Particular solutions in a convex quadrilateral

The vertices are A(0, 0), B(3, 0), C(5, 2) and D(0, 2), anticlockwise. Enclose the lowest eigenvalues of the continuum −∇² with hard walls.

Bounds are rounded outwards (lower ones down, upper ones up), and the relative error ε is rounded up.

In polar coordinates about a corner, with θ = 0 on the next side and continuous across the polygon, write [ν] = J_ν(1.78r) sin νθ. If ν is a multiple of 180°/angle, this vanishes on both adjacent sides. The sum u of the terms below solves −∇²u = 1.78²u exactly, and is fitted to be small on the walls. Every fit starts from an accurate finite-element estimate of the level.

corner | angle | terms | r, θ at (1.8, 1) | value there
A | 90° | −0.17[2] − 0.12[4] + 0.35[6] − 0.84[8] | 2.059, 29.1° | −0.085
B | 135° | 1.68[4/3] − 1.22[8/3] + 0.74[4] − 0.14[16/3] − 1.41[20/3] + 1.56[8] | 1.562, 95.2° | 1.095
C | 45° | none | 3.353, 17.4° | 0
D | 90° | −0.02[2] + 0.03[4] − 0.03[6] | 2.059, 60.9° | −0.014

side | u at its midpoint, corner by corner | proved bound on its size along the side
AB | 0.0026 | 0.0036
BC | 0.0132 − 0.0098 = 0.0034 | 0.0064
CD | −0.0219 + 0.0335 = 0.0116 | 0.012
DA | 0.0052 | 0.0073

On the disc of radius 1 about (1.8, 1), the angular mean of u is 0.996 J₀(1.78r), whose square integrates to 0.996²π×1²(J₀² + J₁²), with J₀ = 0.352 and J₁ = 0.581 at the rim. So ‖u‖ ≥ 1.19. Then ε = (wall maximum)√area/‖u‖ ≤ 0.012√8/1.19 ≤ 0.029, and Moler–Payne puts a level between 1.78²/(1 ± ε), in [3.07, 3.27]. It is λ₁, since finite elements prove λ₂ ≥ 5.21. Longer sums, with the wavenumber refitted, give:

terms | relative error ε | lower | upper | time
16 | 0.0050 | 3.169 | 3.202 | 70 ms
24 | 9.7×10⁻⁵ | 3.18485 | 3.18548 | 90 ms
32 | 2.1×10⁻⁶ | 3.185160 | 3.185174 | 0.1 s
40 | 1.2×10⁻⁶ | 3.1851633 | 3.1851710 | 0.1 s
48 | 1.9×10⁻⁸ | 3.18516707 | 3.18516720 | 0.1 s

With one corner left out and all 32 terms placed at the others, ε is 0.017 without B (ν = 4/3), 8.3×10⁻⁷ without C (ν = 4), 3.8×10⁻⁷ without A (ν = 2) and 2.4×10⁻⁷ without D (ν = 2).

Higher levels are enclosed in the same way, and numbered by finite-element bounds on their neighbours.

level | the one before ≤ | the next ≥ | ε, 48 terms | enclosure
2 | 3.19 | 8.25 | 1.1×10⁻⁷ | 5.2588906 to 5.2588918
3 | 5.26 | 10.5 | 0.00011 | 8.3669 to 8.3688
4 | 8.37 | 11.7 | 0.00047 | 10.670 to 10.681